Density-matrix conditions for a C₁₂H₁₂ non-Kekulé diradical with one pentagon in the Hubbard model

The molecule is C₁₂H₁₂, with the SMILES [CH2]C(=C)C(=C)C1=CC(=C)C([CH2])=C1. Its 12 carbons, numbered in that order, have one π orbital each, and the 12 bonds are 1–2–3, 4–5, 6–7–8–9, 10–11, 2–4, 4–6, 6–12, 8–10 and 10–12. The Hamiltonian is H = −t Σ hᵢⱼ + U Σ nᵢ↑nᵢ↓, where hᵢⱼ = Σσ (c†ᵢσ cⱼσ + h.c.) hops along a bond. Here t = 1 and U = 1, so energies are in units of t.

We bound E₀, the lowest energy of this finite lattice model with 12 π electrons and any spin, by minimizing ⟨H⟩ under conditions that every two-electron density matrix obeys. The dual solutions are verified in interval arithmetic.

Bounds are rounded outwards (lower ones down, upper ones up, after a tiny safety margin that can shift even round values). Gaps, gains and their percentages come from the printed numbers.

The Hückel levels are −2.354, −1.906, −1.181, −1, −0.586, 0 (twice), 0.454, 0.835, 1.559, 2 and 2.180, so 12 free electrons leave an open shell, with two in the two orbitals at 0. The best determinant found, with Sᶻ = 1, gives E₀ ≤ −11.2695 and a Lanczos vector of spin 1 over 853,776 determinants gives E₀ ≤ −11.4760, a correlation energy of 0.2065.

Averaged over spin rotations and the four permutations of the atoms that preserve H, the one- and two-electron density matrices have 2169 distinct entries, which fix ⟨H⟩ and are tied by ⟨Σnᵢ⟩ = 12 and ⟨c†c(Σnᵢ − 12)⟩ = 0. Condition D asks for ⟨A†A⟩ ≥ 0 for every combination A of products cc, which gives blocks of 78 singlet and 66 triplet pairs. Alone, it lets all 66 electron pairs take the ground state of two electrons with the one-body terms divided by 11. That energy is at least −0.3989 for a singlet and −0.3873 for a triplet, so E₀ ≥ 66×(−0.3989) = −26.3274. This puts 10.33 electrons in one orbital.

Q does the same for c†c†, and G for c†c less a constant, with 144 charge and 144 spin operators. T1 and T2 ask for ⟨A†A + AA†⟩ ≥ 0 with A made of ccc or of c†cc, in which three-electron terms cancel. Here their terms lie on at most two atoms or on one of the 17 connected triples. Symmetry splits the blocks further.

conditions | largest block | seconds | E₀ ≥ | gap/correlation energy
DQ | 43 | 7.1 | −12.254 | 377%
DG | 74 | 19 | −11.5757 | 48%
DQG | 74 | 21 | −11.5563 | 39%
DQG + T1 | 86 | 25 | −11.5393 | 31%
DQG + T2 terms within a bond | 74 | 19 | −11.5563 | 39%
DQG + T2 terms on any two atoms | 206 | 29 | −11.5347 | 28%
DQG + T1 + T2 | 266 | 47 | −11.5185 | 21%

The optima found violate the missing conditions by these lowest eigenvalues, for A with a unit vector of coefficients over distinct products of spin orbitals.

optimum | Q (singlet, triplet) | G (charge, spin) | T1 (spin ½, 3/2) | T2 (spin ½, 3/2)
D | −4.8, −4.8 | −17, −52 | −3.8, −2.8 | −26, −24
DQ | imposed | −0.28, −0.19 | −0.045, −0.017 | −0.26, −0.19
DG | −0.042, −0.0039 | imposed | −0.028, −0.0067 | −0.044, −0.0083
DQG | imposed | imposed | −0.0044, −0.0056 | −0.010, −0.0066
DQG + T1 | imposed | imposed | imposed | −0.0082, −0.0041

A most violated T2 operator at the DQG optimum has 10.70%, 89.28% and 0.02% of its weight on one, two and three atoms. Of the 0.0378 that T1 and T2 gain together, T1 alone brings 45% and T2 within bonds 0%. Taking one block out of DQG lowers its unrounded bound by 0.156 for G's spin block, 0.026 for G's charge block, 0.019 for D's singlets and 0.016 for Q's singlets, and by under 0.001 for D's triplets or Q's triplets. Some of the uncertified optimal moments compare with the symmetry-averaged trial state's as follows.

moment | DQ | DQG | all five | trial state
⟨n₁⟩ | 1.000 | 0.999 | 0.999 | 1.000
⟨n₄⟩ | 0.999 | 0.998 | 0.998 | 0.998
⟨n₅⟩ | 1.004 | 1.003 | 1.003 | 1.004
⟨n₆⟩ | 1.019 | 1.021 | 1.021 | 1.022
⟨n₁↑n₁↓⟩ | 0.076 | 0.132 | 0.140 | 0.143
⟨n₂↑n₂↓⟩ | 0.126 | 0.210 | 0.217 | 0.219
⟨n₄↑n₄↓⟩ | 0.113 | 0.205 | 0.210 | 0.213
⟨n₅↑n₅↓⟩ | 0.118 | 0.187 | 0.188 | 0.195
⟨n₆↑n₆↓⟩ | 0.134 | 0.216 | 0.225 | 0.232
⟨h₁₂⟩ | 1.278 | 1.282 | 1.285 | 1.290
⟨h₂₄⟩ | 0.661 | 0.719 | 0.723 | 0.708
⟨h₄₅⟩ | 1.654 | 1.630 | 1.627 | 1.650
⟨h₄₆⟩ | 0.724 | 0.780 | 0.784 | 0.766
⟨h₆₇⟩ | 1.174 | 1.178 | 1.185 | 1.193
⟨S₁·S₂⟩ | −0.479 | −0.228 | −0.215 | −0.215
⟨S₂·S₄⟩ | −0.115 | −0.069 | −0.063 | −0.056
⟨S₄·S₅⟩ | −0.666 | −0.331 | −0.330 | −0.332
⟨S₄·S₆⟩ | −0.138 | −0.078 | −0.072 | −0.065
natural occupation 5 | 1.963 | 1.945 | 1.943 | 1.955
natural occupation 6 | 1.000 | 0.999 | 0.999 | 1.000
natural occupation 7 | 1.000 | 0.998 | 0.996 | 0.998
natural occupation 8 | 0.037 | 0.057 | 0.062 | 0.047

As U varies, the first three rungs give these lower bounds.

U | best determinant | trial spin | E₀ ≤ | DQ | DG | DQG | last gap/correlation energy
−4 | −29.184 | 0 | −30.527 | −264.001 | −31.182 | −31.064 | 40%
1 | −11.2695 | 1 | −11.4760 | −12.254 | −11.5757 | −11.5563 | 39%
2 | −8.680 | 1 | −9.378 | −11.184 | −9.681 | −9.628 | 36%
4 | −5.207 | 1 | −6.464 | −9.759 | −7.109 | −7.019 | 44%
8 | −2.714 | 1 | −3.709 | −8.031 | −4.488 | −4.412 | 71%
16 | −1.370 | 1 | −1.932 | −6.133 | −2.521 | −2.485 | 98%